XY ring of six spins with a mode that reaches three spins

With Pauli matrices X, Y, Z, and no cut-off on the quanta, whose energy is the unit,
H = h + a†a + gV(a + a†), g = 0.3,
h = −0.25(X₁X₂ + Y₁Y₂ + X₁X₆ + Y₁Y₆ + X₂X₃ + Y₂Y₃ + X₃X₄ + Y₃Y₄ + X₄X₅ + Y₄Y₅ + X₅X₆ + Y₅Y₆),
V = X₂ + X₃ + X₅.
Enclose the lowest energy E.

Bounds, which may include a small safety margin, are rounded outwards (lower ones down, upper ones up). Gaps come from the printed numbers.

h has the lowest level −2.000. With |A|² = A†A, dropping |a + gV|² leaves h − 0.09V² ≥ −2.631, where
V² = 3 + 2(X₂X₃ + X₂X₅ + X₃X₅).
The bound ignores the commutators
C = [h, V] = 0.5i(Y₁Z₂ + Y₂Z₃ + Z₂Y₃ + Z₃Y₄ + Y₄Z₅ + Z₅Y₆),
D = [V, C] = Y₁Y₂ + Y₃Y₄ + Y₄Y₅ + Y₅Y₆ + 2(Y₂Y₃ − Z₂Z₃),
C†C = 1.5 + 0.5(Y₁Y₃ + X₂X₃ + Y₂Y₄ + Z₃Z₅ + Y₄Y₆) + 0.5(Y₁Z₂Z₃Y₄ + Y₁Z₂Y₄Z₅ + Y₁Z₂Z₅Y₆ + Y₂Z₃Y₄Z₅ + Z₂Y₃Y₄Z₅ + Y₂Z₃Z₅Y₆ + Z₂Y₃Z₅Y₆ + Z₃Y₄Z₅Y₆).

Eigenstates have ⟨[H, Va]⟩ = ⟨(C − V)a − gV²⟩ = 0. Adding cg times this and its adjoint turns the square into |a + g(1 − c)V − gcC|², and leaves h − g²[(1 + c²)V² − c(1 − c)D + c²C†C]. Its lowest level, a lower bound on E for any c, is at least −2.619 at c = 0.05, −2.612 at 0.1, −2.612 at 0.15, −2.617 at 0.2 and −2.629 at 0.25 (near the best of eleven values tried, 20 ms in all). For c = 0.15 the operator is
h − 0.092025V² + 0.011475D − 0.002025C†C = −0.2791125 − 0.25(X₁X₂ + X₁X₆ + Y₁Y₆ + X₃X₄ + X₄X₅ + X₅X₆) − 0.238525(Y₁Y₂ + Y₃Y₄ + Y₄Y₅ + Y₅Y₆) − 0.0010125(Y₁Y₃ + Y₂Y₄ + Z₃Z₅ + Y₄Y₆) − 0.4350625X₂X₃ − 0.22705Y₂Y₃ − 0.02295Z₂Z₃ − 0.18405(X₂X₅ + X₃X₅) − 0.0010125(Y₁Z₂Z₃Y₄ + Y₁Z₂Y₄Z₅ + Y₁Z₂Z₅Y₆ + Y₂Z₃Y₄Z₅ + Z₂Y₃Y₄Z₅ + Y₂Z₃Z₅Y₆ + Z₂Y₃Z₅Y₆ + Z₃Y₄Z₅Y₆).

The adiabatic bound works with the coordinate q = (a + a†)/2 instead. The zero-point energy of an oscillator of frequency κ gives a†a ≥ (1 − κ²)q² − (1 − κ)/2, and what is left can be minimized at each q. The lowest level of h + 0.6qV is concave in q, so it lies above its chords, and its slope is at most 1.8 in size. At q = 0, ±0.2, …, ±1.2 it is at least −2.001, −2.189, −2.492, −2.817, −3.153, −3.495, −3.84. With κ = 0.3 the worst piece is −1.785 − 1.71q + 0.91q² − 0.35, at q ≈ 0.940, so E ≥ −2.939. A finer and wider grid gives −2.938 at κ = 0.3, and a coherent state at q = 0.85 gives E ≤ −2.514.

Ritz gives −2.355 with 1 quantum, −2.491 with 2, −2.5502 with 4 and −2.5533990 with 8. From below, E ≥ x if every 64×64 pivot Fₙ = h + n − x − (n + 1)g²VFₙ₊₁⁻¹V is positive, where a completed square shows Fₙ ≥ n/2 for large n. With that and Ritz at 17 quanta, E is in [−2.5533999, −2.5533998] (0.1 s). Relative to the shift from h's level (≈ 0.553) the gaps are 14% (square), 11% (commutator) and 70% (adiabatic).

uncertified means | h | V² | D | C†C
lowest level at c = 0 | −1.94 | 7.70 | 3.47 | 1.44
at c = 0.15 | −1.92 | 7.87 | 3.16 | 1.40
Ritz state, with ⟨a†a⟩ ≈ 0.63 | −1.84 | 8.09 | 2.33 | 1.93

As g varies, with the lower bounds on the left:
g | square | commutator (c) | adiabatic (κ) | E | coherent state
0.075 | −2.035 | −2.033 (0.2) | −2.097 (0.85) | [−2.027, −2.026] | −1.999
0.15 | −2.144 | −2.135 (0.15) | −2.306 (0.65) | [−2.112, −2.111] | −2.032
0.225 | −2.338 | −2.322 (0.15) | −2.582 (0.45) | [−2.279, −2.278] | −2.211
0.3 | −2.631 | −2.612 (0.15) | −2.938 (0.3) | [−2.554, −2.553] | −2.514
0.45 | −3.546 | −3.528 (0.1) | −3.933 (0.15) | [−3.476, −3.475] | −3.466
0.6 | −4.906 | −4.891 (0.05) | −5.336 (0.1) | [−4.857, −4.856] | −4.852